Lowest level of a polyomino of 18 squares with repulsive and attractive walls

· · A B · ·
· C D · · ·
E F G H I J
K L M N O P
· · Q R · ·

In the union of these 18 unit squares, a particle has the energy ∫|∇ψ|² + ∮αψ², so that ∂ψ/∂n + αψ = 0 on the boundary. Here α = −1.5 along the bottom of QR and the bottom of B; and α = 2 on every other wall. Bound the lowest eigenvalue λ, in the continuum, and decide its sign. How does λ respond to a change of one wall?

Bounds are rounded outwards (lower ones down, upper ones up). Gaps come from the printed numbers.

A constant ψ gives λ ≤ (2×21 − 1.5×3)/18 = 25/12. Along a straight run of squares, the energy per unit probability is at least the lowest level of an interval with the same length and end coefficients.

direction | runs | length | α at the ends | level ≥
along x | AB, CD, QR | 2 | 2, 2 | 1.1596
along x | EFGHIJ, KLMNOP | 6 | 2, 2 | 0.2023
along y | ADGMQ | 5 | −1.5, 2 | −2.2500
along y | B | 1 | −1.5, 2 | −2.1805
along y | CFL | 3 | 2, 2 | 0.6319
along y | EK, IO, JP | 2 | 2, 2 | 1.1596
along y | HNR | 3 | −1.5, 2 | −2.2499

No square's two runs are cheaper than G's, so slicing gives λ ≥ −2.0477.

From above, try a piecewise bilinear ψ with these corner values:

 ·  ·  0  0  0  ·  ·
 ·  0  0  0  0  ·  ·
 0  0  0  0  0  0  0
 0  0  1  1  1  0  0
 0  0  2  4  2  0  0
 ·  ·  9 19  9  ·  ·

Summed over A to R, ∫|∇ψ|² = (0 + 0 + 0 + 0 + 0 + 4 + 6 + 6 + 4 + 0 + 0 + 16 + 34 + 34 + 16 + 0 + 1006 + 1006)/6 = 1066/3 and ∫ψ² = (0 + 0 + 0 + 0 + 0 + 4 + 12 + 12 + 4 + 0 + 0 + 28 + 160 + 160 + 28 + 0 + 3088 + 3088)/36 = 1646/9. The integral of ψ² is 1226/3 where α = −1.5 and 214/3 where α = 2. So λ ≤ −1035/1646 ≤ −0.6287.

Hersch's method gives each shared edge its own number p, and adds p∫ψ² over that edge to the energy on one side and −p∫ψ² on the other, which changes nothing in total. Each square then separates into intervals with these Robin coefficients at their ends (α at walls), and λ is at least the lowest square's level. The table gives each interval's two coefficients and its ground state, with rounded constants and coordinates measured within the square, and adds up the exact levels, each rounded down.

square | x ends: ground state | y ends: ground state | level ≥
A | (2, 0.05): sin(1.11x + 0.51) | (−1.54, 2): sinh(1.52(1−y) + 1.0) | 1.2307 − 2.3106 = −1.0799
B | (−0.05, 2): sin(1.04(1−x) + 0.48) | (−1.5, 2): sinh(1.48(1−y) + 0.95) | 1.0866 − 2.1805 = −1.0939
C | (2, −0.41): sin(0.705x + 0.34) | (−1.3, 2): sinh(1.25(1−y) + 0.73) | 0.4972 − 1.5676 = −1.0704
D | (0.41, 2): sin(1.30(1−x) + 0.58) | (−1.66, 1.54): cosh(1.66(1−y) + 1.6) | 1.6898 − 2.7710 = −1.0812
E | (2, −1.5): sinh(1.48x + 0.95) | (−0.05, 2): sin(1.04(1−y) + 0.48) | −2.1805 + 1.0866 = −1.0939
F | (1.5, −0.46): sin(0.509x + 0.33) | (−1.17, 1.3): sinh(1.16(1−y) + 1.4) | 0.2587 − 1.3377 = −1.0790
G | (0.46, 0.02): cos(0.648x − 0.62) | (−1.26, 1.66): sinh(1.23(1−y) + 0.95) | 0.4200 − 1.5083 = −1.0883
H | (−0.02, 0.49): cos(0.630x + 0.032) | (−1.27, 2): sinh(1.22(1−y) + 0.71) | 0.3963 − 1.4809 = −1.0846
I | (−0.49, 1.48): sin(0.445(1−x) + 0.29) | (−1.2, 2): sinh(1.13(1−y) + 0.64) | 0.1984 − 1.2838 = −1.0854
J | (−1.48, 2): sinh(1.45(1−x) + 0.92) | (−0.09, 2): sin(1.01(1−y) + 0.47) | −2.1164 + 1.0267 = −1.0897
K | (2, −1.54): sinh(1.52x + 1.0) | (2, 0.05): sin(1.11y + 0.51) | −2.3106 + 1.2307 = −1.0799
L | (1.54, −1.86): cosh(1.87x + 1.2) | (2, 1.17): cos(1.55y − 0.91) | −3.4916 + 2.4179 = −1.0737
M | (1.86, 0): cos(1.05(1−x)) | (−1.47, 1.26): cosh(1.48(1−y) + 1.3) | 1.1127 − 2.1974 = −1.0847
N | (0, 1.87): cos(1.06x) | (−1.47, 1.27): cosh(1.48(1−y) + 1.3) | 1.1162 − 2.1956 = −1.0794
O | (−1.87, 1.56): cosh(1.88(1−x) + 1.2) | (2, 1.2): cos(1.56y − 0.91) | −3.5273 + 2.4414 = −1.0859
P | (−1.56, 2): sinh(1.54(1−x) + 1.0) | (2, 0.09): sin(1.13y + 0.52) | −2.3766 + 1.2862 = −1.0904
Q | (2, 0): cos(1.08(1−x)) | (−1.5, 1.47): cosh(1.50(1−y) + 2.3) | 1.1596 − 2.2548 = −1.0952
R | (0, 2): cos(1.08x) | (−1.5, 1.47): cosh(1.50(1−y) + 2.3) | 1.1596 − 2.2548 = −1.0952

Hence λ ≥ −1.0952, set by Q and R. Subdividing tightens this. Each row below uses the optimal p on its grid for the lower bound, and Rayleigh–Ritz with piecewise biquadratic functions for the upper one. The best trial state's kinetic energy is 2.77. Graded parts grow as 1:3:5:… from both ends.

parts per side | numbers p | functions | lower | upper | gap/kinetic energy | time
1 | 24 | 97 | −1.0944 | −1.0692 | 0.91% | 7 ms
2 equal | 120 | 337 | −1.0904 | −1.0842 | 0.22% | 10 ms
4 graded | 528 | 1249 | −1.0877 | −1.0860 | 0.061% | 40 ms
8 graded | 2208 | 4801 | −1.08683 | −1.08645 | 0.014% | 0.2 s
16 graded | 9024 | 18817 | −1.086586 | −1.086493 | 0.0034% | 0.8 s

The attraction pulls λ below zero, which the bilinear trial state is the first to prove.

With a single wall changed, the same two methods give these enclosures of λ, for seven of the 16 walls.

wall | α | lower | upper
bottom of QR | −1.5 → 0 | 0.7531 | 0.7599
bottom of B | −1.5 → 0 | −1.087 | −1.086
top of HIJ | 2 → 0 | −1.088 | −1.087
left of C | 2 → 0 | −1.087 | −1.086
right of R | 2 → 0 | −1.792 | −1.791
top of AB | 2 → 0 | −1.087 | −1.086
left of A | 2 → 0 | −1.087 | −1.086